Moment hierarchy for the spin-5/2 Heisenberg model on a three-coordinated trigonal net, J = (1, 1)

Spins 5/2 sit on an infinite three-coordinated trigonal net. Its 3D cell has six sites (A1 to A6), and A6(1,−1,0) is A6 shifted by (1,−1,0) cells. Each cell's nine bonds form two symmetry classes:
class 1, J₁ = 1: A1–A2, A3–A5, A4–A6 (making dimers)
class 2, J₂ = 1: A1–A3, A1–A6(1,−1,0), A2–A4, A2–A5(1,0,1), A3–A6(0,−1,0), A4–A5(0,0,1) (making chains)
H = Σ J Sᵢ·Sⱼ counts each bond once, with ħ = 1. Bound the ground-state energy per site, e.

Bounds and proved ranges are rounded outwards (lower ends down, upper ends up), and a tiny safety margin can shift even round values. Gaps and percentages come from the printed numbers.

Let c₁, c₂ be the means of ⟨S·S⟩ over each class. Then e = 0.5 c₁ + c₂. Squares give a first bound. Their four-spin terms cancel by S×S = iS, and an unbonded pair is given its extreme S·S.
Let S be A1's spin, and L₁ the spin of A2 and L₂ the sum over A3, A6(1,−1,0). For U = −8.5 S − 2.5 L₁ − 2.5 L₂ + iS×(L₁ + L₂) and V = 21.2 + S·(L₁ + L₂),
  0 ≤ U†·U + V² = 1081.6275 + 95.9 S·L₁ + 95.9 S·L₂ + 15L₁² + 30L₁·L₂ + 15L₂².
On average S·L₁ = c₁, S·L₂ = 2c₂, L₁² = 8.75, L₁·L₂ ≤ 12.5 and L₂² ≤ 30, so 95.9 c₁ + 191.8 c₂ ≥ −2037.8775.
Multiplying by 0.005214 gives e ≥ −10.6255 + R, with the remainder R = −0.00003 c₁ − 0.00005 c₂ (rounded away from zero). Since c₁ ≤ 25/4 and c₂ ≤ 25/4, R ≥ −0.0005. So e ≥ −10.6260.

Any state bounds e from above. These repeat a unit along the given cell vectors, perhaps with commuting or disjoint gates on top, so that interval arithmetic can evaluate them on the infinite lattice.
optimized unit | repeated by | e ≤
twelve unentangled spins | (1,0,1) (1,−1,0) (0,1,−1) | −9.375 + 10⁻⁶
twelve spins with 18 commuting gates exp(−iθSᶻSᶻ), one a bond, in local axes | (1,0,1) (1,−1,0) (0,1,−1) | −10.0203
four 6-site clusters | (2,1,−1) (1,0,1) (1,−1,0) | −9.7737
four 6-site clusters joined by ten 2-site gates | (1,0,1) (1,0,−1) (1,−2,1) | −9.9957

The matrix ⟨P†Q⟩ over any list of operators is positive semidefinite in every state. A ground state averaged over symmetries keeps its energy, so entries can be equated under translations and 12 point operations, and many vanish or coincide by spin symmetries and time reversal. Optimizing over the remaining entries, or moments, is a semidefinite program, whose dual certificate is verified in interval arithmetic. The list is centred on A1, with 1 included, and reach is the sum of an operator's sites' distances from the centre, in bonds. For example, with A1, A2, A3 as sites 0 to 2, the matrix's real part, summed over components, includes
P \ Q | S₀ | S₁ | S₂ | iS₀×S₁ | iS₀×S₂
S₀ | 35/4 | c₁ | c₂ | −c₁ | −c₂
S₁ | c₁ | 35/4 | ⟨S₁·S₂⟩ | c₁ | 0
S₂ | c₂ | ⟨S₁·S₂⟩ | 35/4 | 0 | c₂
iS₀×S₁ | −c₁ | c₁ | 0 | 1225/16 − c₁ − ⟨(S₀·S₁)²⟩ | (35/4)⟨S₁·S₂⟩ − Re⟨(S₀·S₁)(S₀·S₂)⟩
iS₀×S₂ | −c₂ | 0 | c₂ | (35/4)⟨S₁·S₂⟩ − Re⟨(S₀·S₁)(S₀·S₂)⟩ | 1225/16 − c₂ − ⟨(S₀·S₂)²⟩

rung | operators added (how many) | moments | e ≥ | relative gap to −10.0203 | uncertified c₁, c₂ | seconds
1 | Sᵢ to reach 1 (4) | 4 | −13.1251 | 31% | −8.75, −8.75 | <0.1
2 | Sᵢ to reach 5 (74) | 165 | −13.1251 | 31% | −8.75, −8.75 | <0.1
3 | Sᵢ·Sⱼ on bonds to reach 7 (45) | 294 | −13.1251 | 31% | −8.75, −8.75 | 0.1
4 | Sᵢ×Sⱼ on bonds to reach 7 (45) | 544 | −10.2721 | 2.5% | −6.85, −6.85 | 0.4
5 | rank-2 SᵢSⱼ on bonds to reach 7 (45) | 544 | −10.2721 | 2.5% | −6.85, −6.85 | 0.5
6 | products of spins two steps apart to reach 2 (27) | 860 | −10.2471 | 2.3% | −6.83, −6.83 | 0.8
7 | three-spin products to reach 3 (36) | 1352 | −10.2129 | 1.9% | −6.81, −6.81 | 2
8 | Sᵢ to reach 7 (185); Sᵢ·Sⱼ on bonds to reach 9 (81); Sᵢ×Sⱼ on bonds to reach 11 (141); rank-2 SᵢSⱼ on bonds to reach 9 (81); products of spins two steps apart to reach 4 (72); three-spin products to reach 5 (48) | 4257 | −10.1961 | 1.8% | −6.79, −6.80 | 59
Rank 2 is the symmetric traceless part of the tensor product, and pairs two steps apart get all three products. Three-spin products live on connected triples, as Sᵢ(Sⱼ·Sₖ) and Sᵢ·(Sⱼ×Sₖ). The levels of a two-arm star require 2c₂ ≥ −15, but rungs 1, 2 and 3 have −17.50, −17.50 and −17.50. Rung 4 has −13.70.

Starting from rung 7's −10.2129, each group of operators is either dropped or extended by one shell, and the extensions' gains were used to choose rung 8:
operators | e ≥ if dropped | next reach (how many) | moments | e ≥ if extended
Sᵢ | −10.3052 | 6 (122) | 1729 | −10.2069
Sᵢ·Sⱼ on bonds | −10.2257 | 9 (81) | 1554 | −10.2129
Sᵢ×Sⱼ on bonds | −10.3002 | 9 (81) | 1756 | −10.2054
rank-2 SᵢSⱼ on bonds | −10.2129 | 9 (81) | 1958 | −10.2129
products of spins two steps apart | −10.2270 | 4 (72) | 1781 | −10.2123
three-spin products | −10.2471 | 5 (48) | 1541 | −10.2125
Dropping Sᵢ costs most, 0.0923 or 48% of that rung's gap. Of the extensions that were run, that of Sᵢ×Sⱼ on bonds gains most, 0.0075 or 3.9% of that rung's gap.

Rung 8 raises the −10.6260 worked out above to −10.1961, with a separate certificate that isn't printed. So −10.1961 ≤ e ≤ −10.0203, which is 0.6453 to 0.8211 below the unentangled state's −9.375. Quantum Monte Carlo on 768 sites at temperature 1/20 gives an uncertified −10.1641 ± 0.0021, 18% of the way from the lower bound to the upper. Minimizing and maximizing a mean under rung 7 and e ≤ −10.0203 bounds it too.
symmetry-averaged mean | rung 8, uncertified | best trial state | proved range
c₁ | −6.795 | −6.680 | −7.484 to −5.841
c₂ | −6.798 | −6.680 | −7.100 to −6.278
S·S on A1–A3(1,0,0) (2 steps) | 5.798 | not run | 4.814 to 6.196
S·S on A1–A4 (2 steps) | 5.790 | not run | 4.999 to 6.170
S·S on A1–A1(1,0,0) (3 steps) | −5.629 | not run | −6.547 to −3.712
S·S on A1–A4(1,0,0) (3 steps) | −5.624 | not run | −6.355 to −4.449
S·S on A1–A2(1,0,0) (4 steps) | 5.554 | not run | not run

At other values of J₂, rung 7 and a state with commuting gates, its repeating unit and angles chosen afresh for each row, give these bounds, beside the rung's uncertified means:
J₂ | e ≥ | e ≤ | relative gap | c₁ | c₂ | S·S on A1–A3(1,0,0)
0.25 | −5.3513 | −5.1917 | 3.1% | −7.84 | −5.73 | 4.97
0.5 | −6.8864 | −6.7406 | 2.2% | −7.36 | −6.41 | 5.56
0.75 | −8.5262 | −8.3622 | 2.0% | −7.04 | −6.67 | 5.74
1.25 | −11.9267 | −11.6988 | 1.9% | −6.62 | −6.89 | 5.84
1.5 | −13.6578 | −13.3899 | 2.0% | −6.46 | −6.95 | 5.86
2 | −17.1535 | −16.7941 | 2.1% | −6.21 | −7.02 | 5.86